Contact forces on a line: energy bounds for AAAABC with masses 1 : 1 : 2

Particles on a continuous line, at zero total momentum, have H = Σpᵢ²/2mᵢ − Σgᵢⱼ δ(xᵢ − xⱼ), with ħ = 1, masses m_A = 1, m_B = 1 and m_C = 2, and couplings g_AA = 2, g_AB = 3, g_AC = 2 and g_BC = 2. Like particles are bosons. Bound the bottom E of the spectrum of AAAABC, and test its stability.

Bounds given as decimals are rounded outwards (lower ones down, upper ones up), and decimal values of ε down. Percentages come from the printed numbers.

Pairs. If the kinetic energy is shared out as Σaᵢⱼpᵢⱼ², with pᵢⱼ conjugate to xᵢ − xⱼ, each attractive pair contributes at least −g²/4a. With μ the reduced mass, the naive a = 1/(10μ) drops the pairs' overall motion, and Hall and Post's a = (mᵢ + mⱼ)/(2μΣm) does not. Their optimized version also mixes spectators' momenta into each pᵢⱼ (particles are numbered alphabetically). Percentages are gaps to the best upper bound, relative to its size.
The attractive pairs AA, AB, AC and BC get a = (1/5, 1/5, 3/20, 3/20) and E ≥ 6 × (−5) + 4 × (−45/4) + 4 × (−20/3) − 20/3 = −325/3 (118%), or a = (2/7, 2/7, 9/28, 9/28) and E ≥ 6 × (−7/2) + 4 × (−63/8) + 4 × (−28/9) − 28/9 = −1225/18 (37%). With p₁₂ = (p₁ − p₂)/2, p₁₅ = (p₁ − p₅)/2 − (3/50)(p₂ + p₃ + p₄) − (1/25)p₆, p₁₆ = (p₁ − p₆)/2 − (5/46)(p₂ + p₃ + p₄) − (2/23)p₅ and p₅₆ = (p₅ − p₆)/2 − (1/21)(p₁ + p₂ + p₃ + p₄), the shares can be a = (0.27983, 0.39858, 0.25685, 0.23735), rounded down, and E ≥ −63.81 (28%).

Orderings. Cut space into the orderings of the particles, and split each contact's g into shares y and y′ for the two orderings that meet there. In one ordering, give the particles numbers u that step up by y from left to right. Completing the squares |∂ᵢΨ + 2mᵢuᵢΨ|², with Σmu shifted to 0, absorbs those shares and leaves the energy ε = −2[Σmu² − (Σmu)²/Σm], so E ≥ min ε. One choice is y = g/2. Another is Barta's, 2mᵢuᵢ = −∂ᵢ ln ψ for ψ = exp(−Σκᵢⱼ|xᵢ − xⱼ|) with κ = μg, and then ε is ψ's local energy. Mirror images are counted together.
Here κ = 1 (AA), 3/2 (AB), 4/3 (AC) and 4/3 (BC).
ordering | ε for y = g/2 | 2mu from ψ | its ε
AAAABC | −402/7 | −35/6, −23/6, −11/6, 1/6, 14/3, 20/3 | −865/18
AAAACB | −272/7 | −35/6, −23/6, −11/6, 1/6, 4, 22/3 | −1025/18
AAABAC | −495/7 | −35/6, −23/6, −11/6, 5/3, 19/6, 20/3 | −392/9
AAABCA | −50 | −35/6, −23/6, −11/6, 5/3, 4, 35/6 | −436/9
AAACAB | −285/7 | −35/6, −23/6, −11/6, 4/3, 17/6, 22/3 | −1033/18
AAACBA | −285/7 | −35/6, −23/6, −11/6, 4/3, 13/3, 35/6 | −476/9
AABAAC | −69 | −35/6, −23/6, −4/3, 7/6, 19/6, 20/3 | −757/18
AABACA | −425/7 | −35/6, −23/6, −4/3, 7/6, 4, 35/6 | −845/18
AABCAA | −311/7 | −35/6, −23/6, −4/3, 4/3, 23/6, 35/6 | −901/18
AACAAB | −41 | −35/6, −23/6, −4/3, 5/6, 17/6, 22/3 | −1009/18
AACABA | −355/7 | −35/6, −23/6, −4/3, 5/6, 13/3, 35/6 | −464/9
ABAAAC | −439/7 | −35/6, −13/3, −5/6, 7/6, 19/6, 20/3 | −392/9
ABAACA | −55 | −35/6, −13/3, −5/6, 7/6, 4, 35/6 | −436/9
ACAAAB | −313/7 | −35/6, −4, −7/6, 5/6, 17/6, 22/3 | −953/18
BAAAAC | −363/7 | −22/3, −17/6, −5/6, 7/6, 19/6, 20/3 | −865/18
Halving is limited by AAABAC, where u = (0, 1, 2, 7/2, 5, 6) and E ≥ −2[457/4 − (47/2)²/7] = −495/7 (42%). Barta's choice is limited by AAACAB, and gives E ≥ −1033/18 (15%).

Best shares. Maximizing min ε, with y + y′ ≥ g at each contact, is a convex problem, whose solution is rounded here. The last column compares its multipliers with the orderings' probabilities in the best one-term trial state shown below, each rounded so that they add up to 1.
ordering | y | ε | probability
AAAABC | 1, 1, 1, 1.962, −0.078 | −49.88 | 0.051 / 0.057
AAAACB | 1, 1, 1, 0.962, 2.078 | −49.88 | 0.062 / 0.052
AAABAC | 1, 1, 1.616, 1.038, 0.325 | −49.89 | 0.054 / 0.066
AAABCA | 1, 1, 1.674, 0.463, 1.675 | −49.88 | 0.074 / 0.076
AAACAB | 1, 1, 1.157, 1.038, 1.924 | −49.88 | 0.071 / 0.058
AAACBA | 1, 1, 1.207, 1.537, 1.076 | −49.87 | 0.079 / 0.073
AABAAC | 1, 1.285, 1.384, 1, 0.362 | −49.86 | 0.055 / 0.069
AABACA | 1, 1.331, 1.326, 0.556, 1.638 | −49.89 | 0.076 / 0.079
AABCAA | 1, 1.377, 1, 1.444, 1 | −49.88 | 0.083 / 0.080
AACAAB | 1, 1.361, 0.843, 1, 1.965 | −49.88 | 0.073 / 0.061
AACABA | 1, 1.402, 0.793, 1.623, 1.035 | −49.90 | 0.081 / 0.076
ABAAAC | 0.963, 1.715, 1, 1, 0.396 | −49.89 | 0.054 / 0.066
ABAACA | 1, 1.669, 1, 0.598, 1.604 | −49.87 | 0.074 / 0.075
ACAAAB | 1.571, 0.639, 1, 1, 2 | −49.88 | 0.066 / 0.060
BAAAAC | 2.037, 1, 1, 1, 0.429 | −49.88 | 0.047 / 0.052
So E ≥ −49.90, and with six decimals in y, E ≥ −49.88 (0.24%, 0.1 s).

Upper bounds. The state exp(−Σ c × gap between neighbours) is continuous if each rate c depends only on the two groups that the gap separates, and an ordering then has weight Π1/c, as does its mirror image.
Barta's ψ has c = 35/6 (A|AAABC), 22/3 (B|AAAAC), 20/3 (C|AAAAB), 29/3 (AA|AABC), 61/6 (AB|AAAC), 59/6 (AC|AAAB), 34/3 (BC|AAAA), 23/2 (AAA|ABC) and 11 (AAB|AAC), and the weighted mean of its ε gives E ≤ −49.58. A sum of six such terms gives −49.76 (9.8 s).

Result. The same method bounds the fragments, whose energies are the break-up thresholds. For the whole cluster, −49.88 ≤ E ≤ −49.76. The thresholds obey E(AAABC) ≥ −29.85, E(AAAAB) ≥ −29.23, E(AAAAC) ≥ −22.67 and E(AAAB) + E(AC) ≥ −17.20, and the rest are no lower than the last, so AAAABC is stable by at least 19.